Lowest level of a polyomino of 14 squares with attractive walls

· · A B C
D E F G ·
H I J K ·
L M N · ·

In the union of these 14 unit squares, a particle has the energy ∫|∇ψ|² + ∮αψ², so that ∂ψ/∂n + αψ = 0 on the boundary. Here α = −0.5 on every wall. Bound the lowest eigenvalue λ, in the continuum. How does λ respond to a change of one wall?

Bounds are rounded outwards (lower ones down, upper ones up). Gaps come from the printed bounds.

A constant ψ gives λ ≤ (−0.5×18)/14 = −9/14. Along a straight run of squares, the energy per unit probability is at least the lowest level of an interval with the same length and end coefficients.

direction | runs | length | α at the ends | level ≥
along x | ABC, LMN | 3 | −0.5, −0.5 | −0.436
along x | DEFG, HIJK | 4 | −0.5, −0.5 | −0.360
along y | AFJN | 4 | −0.5, −0.5 | −0.360
along y | BGK, DHL, EIM | 3 | −0.5, −0.5 | −0.436
along y | C | 1 | −0.5, −0.5 | −1.090

No square's two runs are cheaper than C's, so slicing gives λ ≥ −1.526.

From above, try a piecewise bilinear ψ with these corner values:

 ·  ·  5  5  9 16
 2  1  2  3  7 16
 1  1  1  2  3  ·
 1  1  1  2  3  ·
 1  1  1  2  ·  ·

Summed over A to N, ∫|∇ψ|² = (40 + 120 + 394 + 4 + 4 + 12 + 84 + 0 + 0 + 6 + 6 + 0 + 0 + 6)/6 = 338/3 and ∫ψ² = (526 + 1356 + 5380 + 58 + 58 + 150 + 546 + 36 + 36 + 84 + 228 + 36 + 36 + 84)/36 = 4307/18. The integral of ψ² is 2108/3 where α = −0.5. So λ ≤ −4296/4307 ≤ −0.9974.

Hersch's method gives each shared edge its own number p, and adds p∫ψ² over that edge to the energy on one side and −p∫ψ² on the other, which changes nothing in total. Each square then separates into intervals with these Robin coefficients at their ends (α at walls), and λ is at least the lowest square's level. The table gives each interval's two coefficients and its ground state, with rounded constants and coordinates measured within the square, and adds up the exact levels, each rounded down.

square | x ends: ground state | y ends: ground state | level ≥
A | (−0.5, −0.49): cosh(1.04(1−x) − 0.51) | (0.91, −0.5): sinh(0.199y + 0.22) | −1.078 − 0.040 = −1.118
B | (0.49, −0.93): cosh(1.02x + 0.52) | (0.83, −0.5): sinh(0.277y + 0.35) | −1.039 − 0.077 = −1.116
C | (0.93, −0.5): sinh(0.175x + 0.19) | (−0.5, −0.5): cosh(1.04y − 0.52) | −0.031 − 1.090 = −1.121
D | (−0.5, −0.19): cosh(0.873(1−x) − 0.22) | (0.33, −0.5): cosh(0.596y + 0.62) | −0.762 − 0.355 = −1.117
E | (0.19, −0.76): cosh(0.933x + 0.21) | (0.52, −0.5): sinh(0.488y + 1.7) | −0.872 − 0.239 = −1.111
F | (0.76, −0.5): sinh(0.332x + 0.47) | (0.46, −0.91): cosh(1.01y + 0.49) | −0.111 − 1.011 = −1.122
G | (0.5, −0.5): exp(0.5x) | (0.44, −0.83): cosh(0.928y + 0.52) | −0.250 − 0.862 = −1.112
H | (−0.5, −0.1): cosh(0.825(1−x) − 0.12) | (−0.07, −0.33): cosh(0.658y − 0.11) | −0.681 − 0.434 = −1.115
I | (0.1, −0.49): cosh(0.709x + 0.14) | (0.02, −0.52): cosh(0.780y + 0.026) | −0.503 − 0.608 = −1.111
J | (0.49, −0.79): cosh(0.871x + 0.64) | (0.25, −0.46): cosh(0.591y + 0.45) | −0.760 − 0.349 = −1.109
K | (0.79, −0.5): sinh(0.310x + 0.41) | (−0.5, −0.44): cosh(1.01(1−y) − 0.47) | −0.096 − 1.020 = −1.116
L | (−0.5, 0.02): cosh(0.761(1−x) + 0.026) | (−0.5, 0.07): cosh(0.735(1−y) + 0.096) | −0.580 − 0.540 = −1.120
M | (−0.02, −0.42): cosh(0.709x − 0.028) | (−0.5, −0.02): cosh(0.782(1−y) − 0.026) | −0.504 − 0.612 = −1.116
N | (0.42, −0.5): cosh(0.546x + 1.0) | (−0.5, −0.25): cosh(0.905(1−y) − 0.28) | −0.298 − 0.820 = −1.118

Hence λ ≥ −1.122, set by F. Subdividing tightens this. Each row below uses the optimal p on its grid for the lower bound, and Rayleigh–Ritz with piecewise biquadratic functions for the upper one. Graded parts grow as 1:3:5:… from both ends.

parts per side | numbers p | functions | lower | upper | gap/(−upper) | time
1 | 19 | 75 | −1.119 | −1.088 | 2.8% | 5 ms
2 equal | 94 | 261 | −1.105 | −1.092 | 1.2% | 10 ms
4 graded | 412 | 969 | −1.0978 | −1.0942 | 0.33% | 30 ms
8 graded | 1720 | 3729 | −1.09549 | −1.09456 | 0.085% | 90 ms
16 graded | 7024 | 14625 | −1.09486 | −1.09462 | 0.022% | 0.5 s

With a single wall changed, the same two methods give these enclosures of λ, for seven of the ten walls.

wall | α | lower | upper
top of DE | −0.5 → 0 | −1.092 | −1.090
left of DHL | −0.5 → 0 | −1.094 | −1.092
bottom of C | −0.5 → 0 | −0.8457 | −0.8455
top of ABC | −0.5 → 0 | −0.7678 | −0.7677
bottom of LMN | −0.5 → 0 | −1.093 | −1.092
right of N | −0.5 → 0 | −1.093 | −1.092
right of GK | −0.5 → 0 | −1.057 | −1.056